Lower bounds from smaller clusters, for p p π⁻ π⁻ μ⁻

Five point charges move in continuous three-dimensional space, with H = Σ pᵢ²/2mᵢ + Σᵢ<ⱼ qᵢqⱼ/rᵢⱼ and ħ = 1. Particles 1 to 5 are p, p, π⁻, π⁻, μ⁻, with charges +1, +1, −1, −1, −1 and masses 8.88, 8.88, 1.321, 1.321, 1 in muon masses, so that energies are in muonic hartree. Only Coulomb forces act, and nothing decays. E is the bottom of the spectrum, at zero total momentum, with identical particles symmetric in space. Labels such as 13 name groups of particles. Bound E by splitting H.

Bounds are rounded outwards (lower ones down, upper ones up). Gaps, and percentages of them, come from the printed numbers.

If H is split into pieces, E is at least the sum of their ground energies. An attraction −g/r with kinetic energy νk²/2, where the momentum k is conjugate to the separation, has the ground energy −g²/(2ν). An isolated pair has ν = 1/mᵢ + 1/mⱼ:
attracting pairs | g | ν | energy alone
13, 14, 23, 24 | 1 | 1/8.88 + 1/1.321 | −0.5750
15, 25 | 1 | 1/8.88 + 1 | −0.4494

Drop the repulsions (12, 34, 35, 45) and divide each particle's kinetic energy equally among its attractions. Rounded down, the pairs get ν₁₃ = ν₁₄ = ν₂₃ = ν₂₄ = 0.4160; ν₁₅ = ν₂₅ = 0.5375, so E ≥ −½[4 × 1/0.4160 + 2 × 1/0.5375] ≥ −6.6682. Better, particle 1 gives 0.5 to 13 and 0.5 to 14; 2 gives 0.5 to 23 and 0.5 to 24; 3 gives 0.5 to 13 and 0.5 to 23; 4 gives 0.5 to 14 and 0.5 to 24; 5 gives 0.5 to 15 and 0.5 to 25. Then ν₁₃ = ν₁₄ = ν₂₃ = ν₂₄ = 0.4348; ν₁₅ = ν₂₅ = 0.5, and E ≥ −½[4 × 1/0.4348 + 2 × 1/0.5] ≥ −6.5999.

At zero total momentum p₁ can be eliminated, and any combination Σcₙpₙ with cⱼ − cᵢ = 1 (and c₁ = 0) is conjugate to the separation of i and j. A semidefinite program picks
k₁₃ = 0.281p₂ + p₃ + 0.17p₄ + 0.171p₅, ν₁₃ = 0.548
k₁₄ = 0.281p₂ + 0.17p₃ + p₄ + 0.171p₅, ν₁₄ = 0.548
k₁₅ = 0.2p₂ + 0.122p₃ + 0.122p₄ + p₅, ν₁₅ = 0.649
k₂₃ = −0.281p₂ + 0.719p₃ − 0.111p₄ − 0.109p₅, ν₂₃ = 0.548
k₂₄ = −0.281p₂ − 0.111p₃ + 0.719p₄ − 0.109p₅, ν₂₄ = 0.548
k₂₅ = −0.2p₂ − 0.078p₃ − 0.078p₄ + 0.8p₅, ν₂₅ = 0.649
To three decimals, Σνk² is 0.225p₂² + 0.867p₃² + 0.867p₄² + 1.109p₅² + 0.225p₂·p₃ + 0.225p₂·p₄ + 0.224p₂·p₅ + 0.225p₃·p₄ + 0.224p₃·p₅ + 0.224p₄·p₅, and twice the kinetic energy is 0.225p₂² + 0.87p₃² + 0.87p₄² + 1.113p₅² + 0.225p₂·p₃ + 0.225p₂·p₄ + 0.225p₂·p₅ + 0.225p₃·p₄ + 0.225p₃·p₅ + 0.225p₄·p₅. Unrounded, the latter minus the former is positive semidefinite. So E ≥ −½[4 × 1/0.548 + 2 × 1/0.649] ≥ −5.1905.

A triple can also keep part of a repulsion. Each takes a positive part of the kinetic form, which fixes its three ν (rounded here, with their shares of the isolated values; the rest of each is spent in triples that lack that pair). Its energy is at least inf (hφ)/φ for its Hamiltonian h and any φ > 0 (Barta). Here log φ is a polynomial of 255 terms in compactified distances, and Bernstein expansions verify the infimum. With optimized shares:
134 (and likewise 234): potential −0.3/r₁₃ − 0.3/r₁₄ + 0.5/r₃₄, with ν₁₃ = 0.1887 (22%), ν₁₄ = 0.1887 (22%), ν₃₄ < 0.0001. Its pair 13 alone would have −0.2385, and the triple is above −0.23878.
135 (and likewise 145, 235, 245): potential −0.36/r₁₃ − 0.43/r₁₅ + 0.5/r₃₅, with ν₁₃ = 0.2204 (25%), ν₁₅ = 0.3145 (28%), ν₃₅ = 0.1246 (7.1%). Its pair 13 alone would have −0.2940, and the triple is above −0.29458.
123 (and likewise 124): potential −0.34/r₁₃ − 0.34/r₂₃ + 0.415/r₁₂, with ν₁₃ = 0.2810 (32%), ν₂₃ = 0.2810 (32%), ν₁₂ < 0.0001. Its pair 13 alone would have −0.2057, and the triple is above −0.20941.
125: potential −0.14/r₁₅ − 0.14/r₂₅ + 0.17/r₁₂, with ν₁₅ = 0.1371 (12%), ν₂₅ = 0.1371 (12%), ν₁₂ < 0.0001. Its pair 15 alone would have −0.07148, and the triple is above −0.07308.
So E ≥ −2 × 0.23878 − 4 × 0.29458 − 2 × 0.20941 − 0.07308 ≥ −2.1478.

From above, 300 correlated Gaussians give E ≤ −1.2500, in ball arithmetic. Relative to that energy:
pieces | E ≥ | gap | seconds
pairs, equal shares | −6.6682 | 433% | –
pairs, tuned shares | −6.5999 | 428% | –
pairs, mixed momenta | −5.1905 | 315% | 0.02
triples | −2.1478 | 72% | 72
Thus −2.1478 ≤ E ≤ −1.2500, from the row for triples. Triples close 77% of the gap that pairs leave.

The rest is uncertified. The triples' own trial energies add up to −2.1369, so up to about 1.2% of their gap comes from bounding them, and the rest from the splitting. With the repulsions dropped, the best triples would give about −4.95. In the Gaussian state the repulsion is 0.616 (12), 0.512 (34) and 0.718 (35, 45), or 47% of the pairs' gap of 3.9405. Each triple's mean in that state exceeds its bound. The last column is the loss, relative to |E|, of the best splitting without that triple and its copies.
triple | mean | excess, over all copies | loss without it
134 (×2) | −0.09049 | 0.29658 | 12%
135 (×4) | −0.18845 | 0.42452 | 44%
123 (×2) | −0.15368 | 0.11146 | 35%
125 | −0.00792 | 0.06516 | 0.94%

The relaxations' optimal ⟨1/r⟩, beside the Gaussian state's:
pairs | coupling | pairs' optimum | triples' optimum | Gaussians
12 | +1 | dropped | 0.31 | 0.616
13, 14, 23, 24 | −1 | 1.82 | 0.80 | 0.839
15, 25 | −1 | 1.54 | 0.70 | 0.494
34 | +1 | dropped | under 0.004 | 0.512
35, 45 | +1 | dropped | under 0.004 | 0.359